A one-dimensional complex A₃BC with contact forces

The real line holds three bosons A of mass 4 and charge −1, one particle B of mass 5 and charge −1 and one particle C of mass 4 and charge 6. H = Σpᵢ²/2mᵢ + Σgᵢⱼδ(xᵢ − xⱼ) over ten pairs (ħ = 1), with the charges' products g(AA) = 1, g(AB) = 1, g(AC) = −6 and g(BC) = −6. Is A₃BC stable, and where is the bottom E of its spectrum?

Decimal bounds, including those on the margin of stability, are rounded outwards (lower ones down, upper ones up). Percentages come from the printed bounds.

A pair of reduced mass μ has the cusp exp(−κ|x|), with κ = −μg: κ(AA) = −1 × 2 = −2, κ(AB) = −1 × 20/9 = −20/9, κ(AC) = 6 × 2 = 12 and κ(BC) = 6 × 20/9 = 40/3. So AC is bound at −½ × 12 × 6 = −36 and BC is bound at −½ × 40/3 × 6 = −40.

Hall–Post: the internal kinetic energy is the sum of the pairs' relative ones with weights (mᵢ + mⱼ)/21, and each weight divides that pair's energy. Dropping the AA and AB repulsion leaves E ≥ −3 × 36/(8/21) − 40/(3/7) = −2261/6 ≥ −376.8334.

Barta: E is at least the least Hψ/ψ of any positive ψ. The product ψ of the ten cusps cancels every δ, and decays in each gap at the rate a = Σκ of the pairs spanning it. With vᵢ = −∂ᵢ ln ψ/mᵢ, the ten orderings up to reflection have
ordering | a | v | Hψ/ψ = −Σ½mv² | probability
AAABC | 52/9, 140/9, 88/3, 148/3 | −13/9, −22/9, −31/9, −4, 37/3 | −10370/27 | 0.0165
AAACB | 52/9, 140/9, 88/3, 20/3 | −13/9, −22/9, −31/9, 17/3, 4/3 | −2930/27 | 0.1222
AABAC | 52/9, 140/9, 280/9, 148/3 | −13/9, −22/9, −28/9, −41/9, 37/3 | −31270/81 | 0.0156
AABCA | 52/9, 140/9, 280/9, 52/9 | −13/9, −22/9, −28/9, 19/3, 13/9 | −10102/81 | 0.1330
AACAB | 52/9, 140/9, 152/9, 20/3 | −13/9, −22/9, −1/3, 23/9, 4/3 | −914/27 | 0.2123
AACBA | 52/9, 140/9, 152/9, 52/9 | −13/9, −22/9, −1/3, 20/9, 13/9 | −2662/81 | 0.2450
ABAAC | 52/9, 152/9, 280/9, 148/3 | −13/9, −20/9, −32/9, −41/9, 37/3 | −31390/81 | 0.0143
ABACA | 52/9, 152/9, 280/9, 52/9 | −13/9, −20/9, −32/9, 19/3, 13/9 | −10222/81 | 0.1225
ACAAB | 52/9, 280/9, 152/9, 20/3 | −13/9, −19/3, 32/9, 23/9, 4/3 | −3434/27 | 0.1062
BAAAC | 20/3, 152/9, 280/9, 148/3 | −4/3, −23/9, −32/9, −41/9, 37/3 | −10490/27 | 0.0124
The least value, in BAAAC, proves E ≥ −10490/27 ≥ −388.5186. The probabilities go as 1/Πa, and averaging with their unrounded values gives E ≤ −96.7920.

The v need not be a gradient. Squaring ∂ᵢ + mᵢvᵢ proves E ≥ −max Σ½mv² whenever the separation speeds of two neighbours, before and after their exchange, add up to at least −2g: −2 for AA, −2 for AB, 12 for AC and 12 for BC. The optimum rounds to this, with v reversed and negated in mirror images.
ordering | v | Σ½mv²
AAABC | −0.28, −1.28, −2.28, −2.75, 7.3 | 139.31665
AAACB | −2.06, −3.06, −4.06, 3, 4.95 | 139.43785
AABAC | −0.21, −1.21, −1.89, −3.42, 7.21 | 139.30765
AABCA | −1.91, −2.91, −3.46, 3.88, 5.25 | 139.3952
AACAB | −3.66, −4.66, −0.36, 4.58, 3.28 | 139.3304
AACBA | −3.65, −4.65, −0.45, 4.21, 3.51 | 139.24545
ABAAC | −0.18, −1.03, −2.35, −3.35, 7.18 | 139.31185
ABACA | −1.82, −2.56, −4.01, 3.79, 5.26 | 139.2324
ACAAB | −5.26, −3.75, 3.95, 2.95, 1.69 | 139.21045
BAAAC | −0.17, −1.32, −2.32, −3.32, 7.17 | 139.18445
In AACBA, for instance, AA has 2 × (−1) = −2, AC has 4.2 + 7.8 = 12 with ACABA, CB has 4.66 + 7.34 = 12 with AABCA and BA has −0.7 − 1.3 = −2 with AACAB. Hence E ≥ −139.43785.

For an upper bound, let the rate in a gap depend freely on the two groups that it separates: a = 11.9 for A–A₂BC, 14 for B–A₃C, 38.1 for C–A₃B, 23.2 for A₂–ABC, 24.7 for AB–A₂C, 32.8 for AC–A₂B and 32 for BC–A₃.
ordering | probability, rounded to sum to 1 | v | Σ½mv² | contacts Σga
AAABC | 0.0442 | −2.975, −2.825, −2.2, −1.22, 9.525 | 228.5 | 11.9 + 23.2 + 32 − 228.6 = −161.5
AAACB | 0.1203 | −2.975, −2.825, −2.2, 4.5, 2.8 | 103.4 | 11.9 + 23.2 − 192 − 84 = −240.9
AABAC | 0.0431 | −2.975, −2.825, −1.92, −1.325, 9.525 | 227.8 | 11.9 + 23.2 + 32.8 − 228.6 = −160.7
AABCA | 0.1381 | −2.975, −2.825, −1.92, 5.225, 2.975 | 115.2 | 11.9 + 23.2 − 196.8 − 71.4 = −233.1
AACAB | 0.1559 | −2.975, −2.825, −0.375, 2.675, 2.8 | 67.86 | 11.9 − 139.2 − 148.2 + 14 = −261.5
AACBA | 0.1834 | −2.975, −2.825, −0.375, 2.56, 2.975 | 68.03 | 11.9 − 139.2 − 148.2 + 11.9 = −263.6
ABAAC | 0.0405 | −2.975, −2.56, −2.025, −1.325, 9.525 | 227.2 | 11.9 + 24.7 + 32.8 − 228.6 = −159.2
ABACA | 0.1297 | −2.975, −2.56, −2.025, 5.225, 2.975 | 114.6 | 11.9 + 24.7 − 196.8 − 71.4 = −231.6
ACAAB | 0.1103 | −2.975, −5.225, 2.025, 2.675, 2.8 | 114.4 | −71.4 − 196.8 + 24.7 + 14 = −229.5
BAAAC | 0.0345 | −2.8, −2.675, −2.025, −1.325, 9.525 | 227.1 | 14 + 24.7 + 32.8 − 228.6 = −157.1
The unrounded entries give E ≤ −115.7206, and sums of 3, 8 and 24 such functions, with identical particles told apart and then symmetrized, give −119.2866, −120.9552 and −122.0146 (3.1 s).

Against E ≤ −122.0146, relative gaps are 209% for Hall–Post, 218% for Barta and 14% for the unrounded v, whose bound is −139.2999 (20 ms). Dropping the AA repulsion lowers that to −155.179. Dropping the AB repulsion lowers that to −156.081. Uncertified, the optimum's multipliers (and the trial state) give probability 0.125 (0.165) to AACBA, 0.107 (0.139) to AACAB and 0.120 (0.136) to AABCA, the trial state's three likeliest orderings, while ⟨δ⟩ is 4.27 (5.68) for AA, 4.54 (6.15) for AB, 12.34 (11.22) for AC and 13.82 (12.86) for BC.

The same bound on the fragments gives thresholds of at least −109.4209 for A + A₂BC, at least −104.4133 for B + A₃C, at least −76.1798 for A₂ + ABC, at least −71.5074 for AB + A₂C, −40 for BC + A₃, −36 for AC + A₂B and 0 for C + A₃B. So A₃BC is stable, by at least 12.5937, or about 10% of |E|.